Three proposed lower bounds for masses 1, 1 and ∞ and charges −1, −1/2 and 12

In the 3D continuum (ħ = 1), three particles with masses 1, 1 and ∞ and charges −1, −1/2 and 12 have
H = p₁²/2 + p₂²/2 + 1/(2r₁₂) − 12/r₁₃ − 6/r₂₃.
E is the bottom of the spectrum, with particle 3 fixed, with no exchange symmetry imposed.
Test these claims.
(a) The state exp(−12r₁₃ − 6r₂₃) minimizes the rest of H, and any change to it costs energy, so adding its repulsion gives E ≥ −90 + (1/2)·44/9.
(b) In exp(−12r₁₃ − 6r₂₃), H has a mean of −87.5556 and a variance of 4.451. Free particles have energy 0, so by Temple's inequality E ≥ −87.5556 − 4.451/87.5556.
(c) In the bare ground state ⟨r₁₂⟩ = 185/648, so Cauchy–Schwarz bounds 1/(2r₁₂) by (1/2)/(185/648) times its projector, and E ≥ −90 + (1/2)/(185/648).

Final and intermediate bounds are rounded outwards (lower ones down, upper ones up) unless marked otherwise, with their coefficients rounded in the safe direction and a claim's variance up. Gaps come from the printed bounds.

1. A trial state. Any state's mean energy bounds E from above. Put r₁₂ = x + y, r₁₃ = x + z, r₂₃ = y + z, with volume r₁₂r₁₃r₂₃ dx dy dz. For the weight exp(−αx − βy − γz), let Π = αβγ. In units of 1/Π³, the overlap (the integral of 1) is 2(α + β + γ)(αβ + αγ + βγ) − 4Π, and the integral of 1/r₁₂ is 2α²β² + (α + β + γ)Π. By parts, ψ = e^(−F) has ⟨p²⟩ = ⟨∇²F⟩/2. Take ψ = exp(−13r₁₃/2 − 3r₂₃).
ψ² has (α, β, γ) = (13, 6, 19), Π = 1482 and overlap 2·38·439 − 4·1482 = 27436. 1/r₁₂ gives 2·78² + 56316 = 68484, 1/r₁₃ gives 2·247² + 56316 = 178334 and 1/r₂₃ gives 2·114² + 56316 = 82308.
Then p₁² gives (13/2)·178334 = 1159171 and p₂² gives 3·82308 = 246924. The kinetic energy is (1/2)·1159171 + (1/2)·246924 = 1406095/2 and the net attraction is −(1/2)·68484 + 12·178334 + 6·82308 = 2599614.
Multiplying the exponents by λ gives ⟨H⟩ ≤ 25.625λ² − 94.7519λ. At λ ≈ 1.849, E ≤ −94.7519²/(4·25.625) ≤ −87.589.

2. A bound that holds. Without 1/(2r₁₂) the ground state is exp(−12r₁₃ − 6r₂₃), at −72 − 18 = −90, and the next level is 27/2 higher. The bare ground state has ⟨r₁₂⟩ = 3/24 + 3/12 − (3·12² + 7·12·6 + 3·6²)/(2·18³) = 185/648, so by Cauchy–Schwarz 1/(2r₁₂) is at least (1/2)/(185/648) times its projector. That lifts this one state and leaves the next level where it is.
E ≥ −90 + min((1/2)/(185/648), 27/2) = −16326/185 ≥ −88.249.

3. The claims.
(a) comes to −87.556 (rounded down), and is false: the trial state lies at least 0.033 below it. A small change costs only at second order, and lowers the repulsion at first order. First-order perturbation theory is an upper bound.
(b) comes to about −87.606, which the bounds here don't decide, though a numerical estimate of E, −87.612 (uncertified), is below it. The argument fails. Temple needs the rest of the spectrum to lie above 0, but a continuum already starts at −72.
(c) comes to −88.249 (rounded down), and is sound. States orthogonal to the bare one get no repulsion from the projector, and start 27/2 higher, which is at least (1/2)/(185/648) ≈ 1.751.

Result: −88.249 ≤ E ≤ −87.589. Relative to the trial state's total binding, 87.589, the gaps are 0.75% (Bazley) and 0.75% (claim (c)).